Rydberg blockade on a 10-site patch of the kagome lattice, at detuning Δ = 2

10 atoms sit on a triangular grid of spacing 1 (dots are empty):
 1   2   3   4
   5   .   6
 7   8   9  10
A radius of 1.3 blockades 14 pairs: 1–2, 1–5, 2–3, 2–5, 3–4, 3–6, 4–6, 5–7, 5–8, 6–9, 6–10, 7–8, 8–9, 9–10. No such pair may be doubly excited. In units of half the Rabi frequency, H = −Σ σˣᵢ − Δk on the allowed configurations, where k counts excited atoms and Δ = 2. Bound the lowest energy E₀.

Bounds, including those on Hψ/ψ, ⟨k⟩ and the cliques' levels, are rounded outwards (lower ones down, upper ones up). Widths come from the printed bounds.

Keeping the blockade only inside the cliques {1,2}, {3,4,6}, {5,7,8}, {9,10} enlarges the space, which can only lower the energy. Each clique is then a superatom whose drive grows as √size, with lowest level −(2 + √(4 + 4×3))/2 = −3 and −(2 + √(4 + 4×2))/2 > −2.733, so E₀ ≥ −2×3 − 2×2.733 = −11.466.

Off-diagonal elements are ≤ 0, so E₀ ≥ min Hψ/ψ for any ψ > 0 (Barta). The N(k) configurations with k excitations leave at most F(k) atoms free to be excited. Take ψ = 1.15ᵏ. Then Hψ/ψ (last column) is lowest for an excited set that leaves the most free:
k | N | such a set | its free atoms | F | −k/1.15 − 2k − 1.15F ≥
0 | 1 | {} | {1…10} | 10 | −11.5
1 | 10 | {1} | {3,4,6…10} | 7 | −10.92
2 | 31 | {1,7} | {3,4,6,9,10} | 5 | −11.49
3 | 32 | {1,3,7} | {9,10} | 2 | −10.91
4 | 9 | {1,3,7,9} | {} | 0 | −11.48
So this ψ gives E₀ ≥ −11.50. From above, ψ = 1.6ᵏ weights the rows by N×2.56ᵏ ≈ 1, 25.6, 203, 537, 387. The unrounded weights give ⟨k⟩ ≥ 3.112, so E₀ ≤ −(2 + 2/1.6)⟨k⟩ ≤ −10.11.

Now let ψ be any function of k. Barta gives E₀ ≥ −11.21 if every ratio r(k) = ψ(k+1)/ψ(k) has F(k)r(k) ≤ 11.21 − 2k − k/r(k−1). Rounding each down:
  r(0) = 11.21/10 → 1.121
  r(1) = (11.21 − 2 − 1/1.121)/7 → 1.188
  r(2) = (11.21 − 4 − 2/1.188)/5 → 1.105
  r(3) = (11.21 − 6 − 3/1.105)/2 → 1.247
and finally 11.21 − 8 − 4/1.247 ≈ 0.0023 ≥ 0. This is a tridiagonal eigenproblem with squared off-diagonals (k+1)F(k) = 10, 14, 15, 8. Rayleigh's upper bound replaces F(k) by its mean (k+1)N(k+1)/N(k), giving 10, 2²×31/10 ≈ 12.4, 3²×32/31 ≈ 9.29, 4²×9/32 ≈ 4.50.

Or each excited atom brings its own factor:
atoms | neighbours | factor | true occupation ≈
1, 4, 7, 10 | 1: {2,5} | 1.31 | 0.58
2, 3, 8, 9 | 2: {1,3,5} | 1.31 | 0.21
5, 6 | 5: {1,2,7,8} | 0.28 | 0.004
Of the 83 configurations, none is worse than the first of these three:
  {5,6} excited, none free: −4 − 2/0.28 ≥ −11.143
  {2,6,8} excited, none free: −6 − 2/1.31 − 1/0.28 ≥ −11.099
  {2,6,7} excited, none free: −6 − 2/1.31 − 1/0.28 ≥ −11.099
So E₀ ≥ −11.143, against −11.50 with one factor.

Barta's and Rayleigh's bounds, each optimized separately, with parameters counted after symmetry and widths relative to the 2.6244 that driving provably gains below −8:
  ψ(k), from the two tridiagonal eigenvalues (4 parameters): [−11.2085, −10.1676], 40%
  a factor per excited atom (3 parameters): [−11.0521, −10.5857], 18%
  × a function of k (6 parameters): [−10.9540, −10.5880], 14%
  × a factor per free atom (8 parameters): [−10.6895, −10.6220], 2.6%
  × pair factors at distance 2 in the blockade graph (11 parameters): [−10.6718, −10.6226], 1.9%
  eigenvector (all 83 configurations): [−10.6245, −10.6244]

Eigenvectors also give E₀ ≥ −9.8484 at Δ = 1.75 and −11.4287 at 2.25. By concavity in Δ, the ground state's ⟨k⟩ lies between 4(10.6244 − 9.8484) = 3.104 and 4(11.4287 − 10.6244) = 3.2172. So a measurement finds one of the 9 maximum independent sets with probability ≥ ⟨k⟩ − 3 ≥ 0.104 (numerically 0.40).